Ising model on the checkerboard lattice, with J₁, J₂, J₂′, J₄, J₅′ and J₆

The infinite checkerboard lattice consists of the integer points (x, y) with x + y odd, with metric R² = x² + y². Only symmetries that also keep the grid of points with x and y both even count. Each site has a spin σ = ±1, and H = Σ J σᵢσⱼ, counting each pair once, with couplings labelled by symmetry class.

class | R² | example | pairs per site
1 | 2 | (1,0) to (0,1) | 2
2 | 4 | (−1,0) to (1,0) | 1
2′ | 4 | (0,1) to (2,1) | 1
4 | 10 | (3,0) to (0,1) | 4
5′ | 16 | (0,1) to (4,1) | 1
6 | 18 | (3,0) to (0,3) | 2

Bound the ground-state energy per site, E₀, for (J₁, J₂, J₂′, J₄, J₅′, J₆) = (−12, −5, 3, 2, 2, 2), (5, 3, −3, 1, 2, −2), (4, 2, −2, −1, −1, −1) and (12, −7, 8, 1, 3, −3).

With spatial averages C = ⟨σᵢσⱼ⟩, the energy per site is E = 2J₁C₁ + J₂C₂ + J₂′C₂′ + 4J₄C₄ + J₅′C₅′ + 2J₆C₆. An inequality that holds in every state of a small cluster can be averaged over all the cluster's symmetry images. That makes it a linear constraint on these moments in any configuration, periodic or not. Below, a, b, c, … are the values on a cluster's sites, in order, and brackets give the classes of their pairs. Each step adds a constraint that the last optimum violates, and minimizes E again. The steps were picked from a wider search, with the final certificate known.

For (−12, −5, 3, 2, 2, 2), E = −24C₁ − 5C₂ + 3C₂′ + 8C₄ + 2C₅′ + 4C₆. Term by term, E ≥ −46 at the moments (C₁, C₂, C₂′, C₄, C₅′, C₆) = (1, 1, −1, −1, −1, −1).
On the triangle a (1,0), b (3,0), c (0,1) [ac in class 1; ab in 2; bc in 4], ⟨(b+c−a)²⟩ = 3 − 2C₁ − 2C₂ + 2C₄ ≥ 1, as the sum is odd, so L₁ = 1 − C₁ − C₂ + C₄ ≥ 0. It was −2 at the last optimum; now linear programming gives E ≥ −36 at (1, −1, −1, −1, −1, −1).
On the right triangle a (1,0), b (0,1), c (2,1) [ab, ac in 1; bc in 2′], (b+c−a)² ≥ 1 gives L₂ = 1 − 2C₁ + C₂′ ≥ 0. It was −2; now E ≥ −30 at (1, −1, 1, −1, −1, −1).
On (−1,0), (1,0), (0,1) [ac, bc in 1; ab in 2], (a+b−c)² ≥ 1 gives L₃ = 1 − 2C₁ + C₂ ≥ 0. It was −2; now E ≥ −24 at (1, 1, 1, 1, −1, −1).
On (−2,1), (0,1), (2,1) [ab, bc in 2′; ac in 5′], (a−b+c)² ≥ 1 gives L₄ = 1 − 2C₂′ + C₅′ ≥ 0. It was −2; now E ≥ −22 at (1/2, 0, 0, −1/2, −1, −1).
On (1,−2), (0,1), (4,1) [ab in 4; bc in 5′; ac in 6], (a+b+c)² ≥ 1 gives L₅ = 1 + C₄ + C₅′ + C₆ ≥ 0. It was −3/2; now E ≥ −148/7 at (5/7, 3/7, 3/7, 1/7, −1/7, −1).
On (1,0), (3,0), (0,3) [ab in 2; ac in 4; bc in 6], (b+c−a)² ≥ 1 gives L₆ = 1 − C₂ − C₄ + C₆ ≥ 0. It was −4/7; now E ≥ −20 at (2/3, 1/3, 1/3, 0, −1/3, −2/3).
On the straight row a (−1,2), b (0,1), c (1,0), d (2,−1) [ab, bc, cd in 1; da in 6], one of a = b, b = c, c = d, d ≠ a must fail. Their failure rates obey 3(1 − C₁)/2 + (1 + C₆)/2 ≥ 1, or L₇ = 2 − 3C₁ + C₆ ≥ 0. It was −2/3; now E ≥ −92/5 at (3/5, 1/5, 1/5, −1/5, −3/5, −1/5).
On (0,−1), (1,0), (2,1) [ab, bc in 1; ac in a further class 3, with R² = 8], (a−b+c)² ≥ 1 gives 1 − 2C₁ + C₃ ≥ 0. On a (3,−2), b (0,−1), c (1,0), d (0,1), e (3,2) [bc, cd in 1; bd in 2; ac, ce in 3; ab, de in 4; ae in 5′; ad, be in 6], ⟨(a+b−c+d+e)²⟩ = 5 − 4C₁ + 2C₂ + 4C₄ + 2C₅′ + 4C₆ − 4C₃ ≥ 1, so 2 − 2C₁ + C₂ + 2C₄ + C₅′ + 2C₆ − 2C₃ ≥ 0. Adding these two with weights 2 and 1 cancels C₃ and leaves L₈ = 4 − 6C₁ + C₂ + 2C₄ + C₅′ + 2C₆ ≥ 0. It was −4/5; now E ≥ −160/9 at (5/9, 5/9, 1/9, 1/9, −7/9, −1/3).
On a (1,0), b (−2,1), c (0,1), d (2,1), e (1,2) [ac, ad, ce, de in 1; ae, bc, cd in 2′; ab, be in 4; bd in 5′], ⟨(b+c+d−a−e)²⟩ = 5 − 8C₁ + 6C₂′ − 4C₄ + 2C₅′ ≥ 1, so L₉ = 2 − 4C₁ + 3C₂′ − 2C₄ + C₅′ ≥ 0. It was −8/9; now E ≥ −52/3 at (2/3, 1/3, 1/3, 0, −1/3, 0).
The certificate is E + 52/3 = (19/3)L₁ + (11/6)L₂ + (1/6)L₄ + (4/3)L₇ + (4/3)L₈ + (1/2)L₉, in which no term is negative. From above, a search of periodic cells suggests σ = −1 only where x − y ≡ 1, 3, 5 mod 12 (12-site cell). Per cell 4 of 24, 4 of 12, 4 of 12, 24 of 48, 8 of 12 and 12 of 24 pairs are antiparallel, which matches the optimum, so E₀ = −52/3.
Relative to the ordering energy (a uniformly random configuration’s energy minus this one’s), 52/3, the gap went 165%, 108%, 73%, 38%, 27%, 22%, 15%, 6.2%, 2.6%, 0, and dropping one constraint reopens it to 62% (L₁), 3.8% (L₂), 3.8% (L₇), 6.2% (L₈) or 2.6% (L₉). Dropping just L₄ costs nothing. As C₄ = (1/4)L₁ + (1/8)L₂ − (1/8)L₄ − (1/2)L₇ + (1/4)L₈ − (1/8)L₉, any configuration within ε of E₀ has −(3/4)ε ≤ C₄ ≤ (3/16)ε.

For (5, 3, −3, 1, 2, −2), E = 10C₁ + 3C₂ − 3C₂′ + 4C₄ + 2C₅′ − 4C₆. With L₁ to L₉, E ≥ −23 at (−1, −1, 0, −1, −1, 1).
On (−2,−1), (1,0), (1,2) [bc in 2′; ab in 4; ac in 6], (a+b−c)² ≥ 1 gives L₁₀ = 1 − C₂′ + C₄ − C₆ ≥ 0. It was −1; now E ≥ −20 at (−1, −1, −1, −1, −1, 1).
On the sites of L₃, (a+b+c)² ≥ 1 gives L₁₁ = 1 + 2C₁ + C₂ ≥ 0. It was −2; now E ≥ −14 at (−1, 1, −1, −1, −1, 1).
On the sites of L₆, (a−b+c)² ≥ 1 gives L₁₂ = 1 − C₂ + C₄ − C₆ ≥ 0. It was −2; now E ≥ −11 at (−1/2, 0, 0, −1/2, −1, 1/2).
On (1,0), (0,1), (4,1) [ab in 1; ac in 4; bc in 5′], (a+b+c)² ≥ 1 gives L₁₃ = 1 + C₁ + C₄ + C₅′ ≥ 0. It was −1; now E ≥ −52/5 at (−3/5, 1/5, 1/5, 1/5, −3/5, 1).
On the sites of L₅, (b+c−a)² ≥ 1 gives L₁₄ = 1 − C₄ + C₅′ − C₆ ≥ 0. It was −4/5; now E ≥ −10 at (−2/3, 1/3, 1/3, 0, −1/3, 2/3).
On a (1,−2), b (0,−1), c (−1,0), d (1,0), e (−2,1), f (0,1), g (2,1) [ab, bc, bd, ce, cf, df, dg in 1; bf, cd in 2; ad, ef, fg in 2′; ac, be, bg in 3; af, ag, cg, de in 4; eg in 5′; ae in 6], ⟨(b+2c+2d+e+f+g−a)²⟩ = 13 + 22C₁ + 10C₂ + 4C₄ + 2C₅′ − 2C₆ ≥ 1, so L₁₅ = 6 + 11C₁ + 5C₂ + 2C₄ + C₅′ − C₆ ≥ 0. It was −2/3; now E ≥ −19/2 at (−3/4, 1/2, 1/2, 1/4, 0, 3/4).
On (0,−1), (1,0), (3,2) [ab in 1; bc in 3; ac in 6], (a+b−c)² ≥ 1 gives 1 + C₁ − C₆ − C₃ ≥ 0. On a (0,−1), b (−1,0), c (1,0), d (−2,1), e (2,1) [ab, ac, bd, ce in 1; bc in 2; ad, ae in 3; be, cd in 4; de in 5′], ⟨(a+b+c+d+e)²⟩ = 5 + 8C₁ + 2C₂ + 4C₄ + 2C₅′ + 4C₃ ≥ 1, so 2 + 4C₁ + C₂ + 2C₄ + C₅′ + 2C₃ ≥ 0. Adding these two with weights 2 and 1 cancels C₃ and leaves L₁₆ = 4 + 6C₁ + C₂ + 2C₄ + C₅′ − 2C₆ ≥ 0. It was −1; now E ≥ −60/7 at (−3/7, −1/7, 3/7, 1/7, −1/7, 5/7).
On a (3,−2), b (0,−1), c (3,0), d (0,1), e (3,2) [bd in 2; ac, ce in 2′; ab, bc, cd, de in 4; ae in 5′; ad, be in 6], ⟨(b+c+d−a−e)²⟩ = 5 + 2C₂ − 4C₂′ + 2C₅′ − 4C₆ ≥ 1, so L₁₇ = 2 + C₂ − 2C₂′ + C₅′ − 2C₆ ≥ 0. It was −4/7; now E ≥ −17/2 at (−1/2, 0, 1/2, 0, 0, 1/2).
The certificate is E + 17/2 = (5/8)L₄ + (3/2)L₁₀ + (5/8)L₁₁ + (1/4)L₁₅ + L₁₆ + (1/8)L₁₇. Take σ = −1 only at (1,−2), (3,−2), (1,0), (0,1), (2,1), (0,3), (2,3), (3,4), with periods (4,0), (0,8) (16-site cell). Per cell 24 of 32, 8 of 16, 4 of 16, 32 of 64, 8 of 16 and 8 of 32 pairs are antiparallel, which matches the optimum, so E₀ = −17/2.
Relative to the ordering energy, 17/2, the gap went 171%, 135%, 65%, 29%, 22%, 18%, 12%, 0.84%, 0, and dropping one constraint reopens it to 9.8% (L₄), 18% (L₁₀), 2.7% (L₁₁), 2.0% (L₁₅), 12% (L₁₆) or 0.84% (L₁₇). The simpler choice of σ = −1 only where x ≡ 1 mod 2 (2-site cell) has moments (−1, 1, 1, −1, 1, −1), so the certificate's nonzero term is L₁₇ = 4, and it lies (1/8)·4 = 1/2 above the lower bound.

For (4, 2, −2, −1, −1, −1), E = 8C₁ + 2C₂ − 2C₂′ − 4C₄ − C₅′ − 2C₆. With L₁ to L₁₇, E ≥ −15 at (−1, 1, 1, 1, 1, 1).
On (1,0), (−2,1), (0,1) [ac in 1; bc in 2′; ab in 4], (a−b+c)² ≥ 1 gives L₁₈ = 1 + C₁ − C₂′ − C₄ ≥ 0. It was −2; now E ≥ −11 at (−1, 1, −1, 1, 1, 1).
On the sites of L₁₃, (a+b−c)² ≥ 1 gives L₁₉ = 1 + C₁ − C₄ − C₅′ ≥ 0. It was −2; now E ≥ −38/5 at (−1/2, 0, 1/5, 3/10, 1/5, 9/10).
On the straight row a (−1,2), b (2,−1), c (1,0), d (0,1) [bc, cd, da in 1; ab in 6], one of a = b, b ≠ c, c ≠ d, d ≠ a must fail. Their failure rates obey (1 − C₆)/2 + 3(1 + C₁)/2 ≥ 1, or L₂₀ = 2 + 3C₁ − C₆ ≥ 0. It was −2/5; now E ≥ −37/5 at (−2/5, −1/5, 1/5, 2/5, 1/5, 4/5).
On the sites of L₆, (a+b−c)² ≥ 1 gives L₂₁ = 1 + C₂ − C₄ − C₆ ≥ 0. It was −2/5; now E ≥ −7 at (−1/2, 0, 0, 1/2, 0, 1/2).
On a (1,0), b (3,0), c (0,1), d (2,1), e (4,1), f (1,2), g (0,3), add these lines, whose means follow the arrows:
  ad + bd + cf + df + fg → 5C₁
  ab + cg → 2C₂
  −de → −C₂′
  −(ae + ag + bc + ef) → −4C₄
  −ce → −C₅′
  −bg → −C₆
Over 2⁷ states the least sum is −4, so L₂₂ = 4 + 5C₁ + 2C₂ − C₂′ − 4C₄ − C₅′ − C₆ ≥ 0. It was −1; now E ≥ −13/2 at (−1/2, 0, 1/2, 0, 1/2, 1/2).
The certificate is E + 13/2 = (3/8)L₁₀ + (1/4)L₁₁ + (3/4)L₁₈ + (1/8)L₁₉ + (3/4)L₂₀ + (7/8)L₂₂. Take σ = −1 only at (1,−2), (3,−2), (1,0), (0,1), (2,1), (0,3), (2,3), (1,4), with periods (4,0), (0,8) (16-site cell). Per cell 24 of 32, 8 of 16, 4 of 16, 32 of 64, 4 of 16 and 8 of 32 pairs are antiparallel, which matches the optimum, so E₀ = −13/2.
Relative to the ordering energy, 13/2, the gap went 131%, 69%, 17%, 14%, 7.7%, 0, and dropping one constraint reopens it to 2.1% (L₁₀), 0.37% (L₁₁), 3.3% (L₁₈), 0.85% (L₁₉), 4.3% (L₂₀) or 7.7% (L₂₂). For general couplings the multipliers are (2J₂ + 8J₄ − 2J₁ − 3J₂′ − 3J₅′ − 6J₆)/8 on L₁₀, (2J₁ + 2J₂ − J₂′ + 8J₄ − J₅′ + 6J₆)/4 on L₁₁, (2J₁ − 2J₂ − 3J₂′ + J₅′ + 6J₆)/4 on L₁₈, (2J₁ − 2J₂ − J₂′ + 8J₄ − 9J₅′ + 6J₆)/8 on L₁₉, (2J₁ − 2J₂ + J₂′ + J₅′ − 2J₆)/4 on L₂₀ and (2J₂ + J₂′ + J₅′ − 2J₁ − 8J₄ − 6J₆)/8 on L₂₂. Varying J₂′ alone, the proof holds for −5 ≤ J₂′ ≤ −1. Above −1 the structure is beaten by σ = +1 only where y ≡ 0 mod 3 (6-site cell), with moments (−1/3, 1/3, 1/3, 1/3, 1/3, 1).

For (12, −7, 8, 1, 3, −3), E = 24C₁ − 7C₂ + 8C₂′ + 4C₄ + 3C₅′ − 6C₆. With L₁ to L₂₂, E ≥ −34 at (−1, 1, −1, −1, 1, −1).
On the sites of L₂, (a+b+c)² ≥ 1 gives L₂₃ = 1 + 2C₁ + C₂′ ≥ 0. It was −2; now E ≥ −22 at (−3/5, 1, 1/5, 1/5, −3/5, 1/5).
On the sites of L₁, (a−b+c)² ≥ 1 gives L₂₄ = 1 + C₁ − C₂ − C₄ ≥ 0. It was −4/5; now E ≥ −20 at (−1/2, 1/2, 0, 0, −1/2, 1/2).
On (0,−1), (1,0), (3,2) [ab in 1; bc in 3; ac in 6], (a+b−c)² ≥ 1 gives 1 + C₁ − C₆ − C₃ ≥ 0. On a (−1,0), b (−2,1), c (0,1), d (2,1), e (1,2) [ab, ac, ce, de in 1; bc, cd in 2′; ae in 3; ad, be in 4; bd in 5′], ⟨(a+b+c+d+e)²⟩ = 5 + 8C₁ + 4C₂′ + 4C₄ + 2C₅′ + 2C₃ ≥ 1, so 2 + 4C₁ + 2C₂′ + 2C₄ + C₅′ + C₃ ≥ 0. Adding these two cancels C₃ and leaves L₂₅ = 3 + 5C₁ + 2C₂′ + 2C₄ + C₅′ − C₆ ≥ 0. It was −1/2; now E ≥ −130/7 at (−3/7, 3/7, −1/7, 1/7, −1/7, 5/7).
On (0,−1), (1,0), (2,1) [ab, bc in 1; ac in 3], (a+b+c)² ≥ 1 gives 1 + 2C₁ + C₃ ≥ 0. On (−4,−1), (1,0), (0,1) [bc in 1; ac in a further class 7′, with R² = 20; ab in a further class 8, with R² = 26], (a+b+c)² ≥ 1 gives 1 + C₁ + C₇′ + C₈ ≥ 0. On (3,0), (−2,1), (1,4) [bc in 6; ac in 7′; ab in 8], (a−b+c)² ≥ 1 gives 1 − C₆ + C₇′ − C₈ ≥ 0. On a (4,−1), b (1,0), c (3,0), d (0,1), e (1,2) [ac, bd, de in 1; bc in 2; be in 2′; ce in 3; ab, cd in 4; ae in 6; ad in 7′], ⟨(b+d+e−a−c)²⟩ = 5 + 6C₁ − 2C₂ + 2C₂′ − 4C₄ − 2C₆ − 2C₃ − 2C₇′ ≥ 1, so 2 + 3C₁ − C₂ + C₂′ − 2C₄ − C₆ − C₃ − C₇′ ≥ 0. Adding these four with weights 2, 1, 1 and 2 cancels C₃, C₇′ and C₈ and leaves L₂₆ = 8 + 11C₁ − 2C₂ + 2C₂′ − 4C₄ − 3C₆ ≥ 0. It was −4/7; now E ≥ −37/2 at (−1/2, 1/2, 0, 0, 0, 1/2).
The certificate is E + 37/2 = (21/8)L₁₂ + (7/4)L₂₃ + (33/8)L₂₄ + 3L₂₅ + (1/8)L₂₆. Take σ = −1 only where 4x + y ≡ 0, 1, 2, 3, 8, 9, 10, 15 mod 16 (16-site cell). Per cell 24 of 32, 4 of 16, 8 of 16, 32 of 64, 8 of 16 and 8 of 32 pairs are antiparallel, which matches the optimum, so E₀ = −37/2.
Relative to the ordering energy, 37/2, the gap went 84%, 19%, 8.1%, 0.39%, 0, and dropping one constraint reopens it to 19% (L₁₂), 5.2% (L₂₃), 13% (L₂₄), 8.1% (L₂₅) or 0.39% (L₂₆). For general couplings the multipliers are (2J₂′ + 8J₄ − 2J₁ − 3J₂ − 6J₅′ − 6J₆)/8 on L₁₂, J₁ − J₂′ + 2J₄ − J₅′ + J₆ on L₂₀, (2J₁ − J₂ + 2J₂′ + 8J₄ − 10J₅′ + 6J₆)/4 on L₂₃, (6J₁ − 7J₂ − 6J₂′ + 8J₄ + 2J₅′ + 18J₆)/8 on L₂₄, J₅′ on L₂₅ and (J₂ + 2J₂′ + 2J₅′ − 2J₁ − 8J₄ − 6J₆)/8 on L₂₆. Varying J₄ alone, the proof holds for 1 ≤ J₄ ≤ 9/8. Above 9/8 the structure is beaten by σ = −1 only where x ≡ 1 mod 2 (2-site cell), with moments (−1, 1, 1, −1, 1, −1).

The searches whose results were kept took 1 s.